Ground-state energy of a 2:1 mixture of parallel dipoles with Z = 1 and 13 in 2 dimensions

Classical parallel dipoles of the species P and Q, with moments Z = 1 and 13, fill a plane in the proportions 2:1. The pair energy is Z_i Z_j/r³. The dipoles are normal to the plane, and there is one per unit area on average. Bound E₀, the infimum of the energy per formula unit P₂Q over all periodic arrangements, with any cell.

Bounds are rounded outwards (lower ones down, upper ones up). Gaps and other differences come from the printed bounds.

Write 1/r³ = (2/√π) ∫ √τ exp(−τr²) dτ. Each Gaussian is nonnegative and so is its transform, so it contributes at least the larger of 0 and ½[75π/τ − 171], from the mean density and ΣZ² = 171. They cross at τ = (25/57)π. Integrating gives Onsager's smearing bound, E₀ ≥ (4π/3) × 171 × (25/57)^(3/2) ≥ 208.0.

A crystal with the energy ε per particle at density 1 has ερ^(3/2) at density ρ. Coexisting crystals at equal pressure then have the mean energy ⟨ε^(2/5)⟩^(5/2), so the table gives ε^(2/5). It has the pure crystals and the best compounds tried (overall or for this composition), whose free parameters are tuned within a range.
formula | structure type | if unmixed | change | value, at most
P | triangular | – | – | 1.816362
Q | triangular | – | – | 14.136993
PQ | checkerboard | 7.976678 | −0.11 | 7.868967
P₂Q | double rows (b/a = 2.19) | 5.923239 | −0.12 | 5.798436
P₂Q | centred honeycomb | 5.923239 | −0.12 | 5.802157
P₂Q | snub square | 5.923239 | −0.0093 | 5.913950
P₃Q | centred kagome | 4.896520 | −0.072 | 4.824824
P₄Q | squares in squares | 4.280488 | −0.12 | 4.162698
P₆Q | triangles in triangles | 3.576452 | −0.10 | 3.472217
The lowest combination with the right composition is P₂Q, with E ≤ 242.884. Here P₂Q is c2mm with a = 1.657 and b/a = 2.185, P at (0, 0.296), Q at (0, 0).

More generally, replace each pair energy by a smooth h_ij(r) that is no larger. If the matrix of Fourier transforms ĥ_ij(k) is positive semidefinite, the sum of h over all pairs and self-pairs is a sum of squares over k, so keeping k = 0 alone gives E₀ ≥ [Σ n_i n_j ĥ_ij(0)/3 − Σ n_i h_ii(0)]/2, where n = 2, 1. A semidefinite program takes h_ij as a Gaussian-smoothed pair energy plus a polynomial in r² times a Gaussian, and interval arithmetic verifies it. Its dual is the relaxed optimum, a set of neighbour shells (uncertified, and counted only above 0.02 neighbours) that no crystal need have. The table has the nearest shell of each kind of pair. Gaps are relative to the size of the upper bound.
method | P around P | Q around P | Q around Q | lower bound | gap | seconds (per Gaussian width)
Gaussians | – | – | – | 208.0 | 14% | –
degree 3 | 1.29 at 0.71 | 3.53 at 1.15 | 239663 at 2.92 | 240.14 | 1.1% | 0.9
degree 7 | 1.17 at 0.76 | 3.27 at 1.12 | 3.15 at 1.71 | 242.073 | 0.33% | 1.0
degree 15 | 1.2 at 0.76 | 3.21 at 1.12 | 2.95 at 1.70 | 242.217 | 0.27% | 2.4
degree 25 | 1.2 at 0.75 | 3.21 at 1.12 | 2.94 at 1.69 | 242.220 | 0.27% | 5.0
So 242.220 ≤ E₀ ≤ 242.884. For comparison, P₂Q has 2 P around P at 0.89, 1 Q around P at 1.07 and 2 Q around Q at 1.66.

Do the species mix? For one species with Z = 1 at density 1, the same method proves an energy ε of at least 4.4463725 per particle. By scaling, a fully separated state, whatever its crystals, has E ≥ 3[Σ n (Z²ε)^(2/5)/3]^(5/2) ≥ 256.164, and the pure crystals above give E ≤ 256.165. The combination above is lower, so mixing saves between 13.28 and 13.945 per formula unit.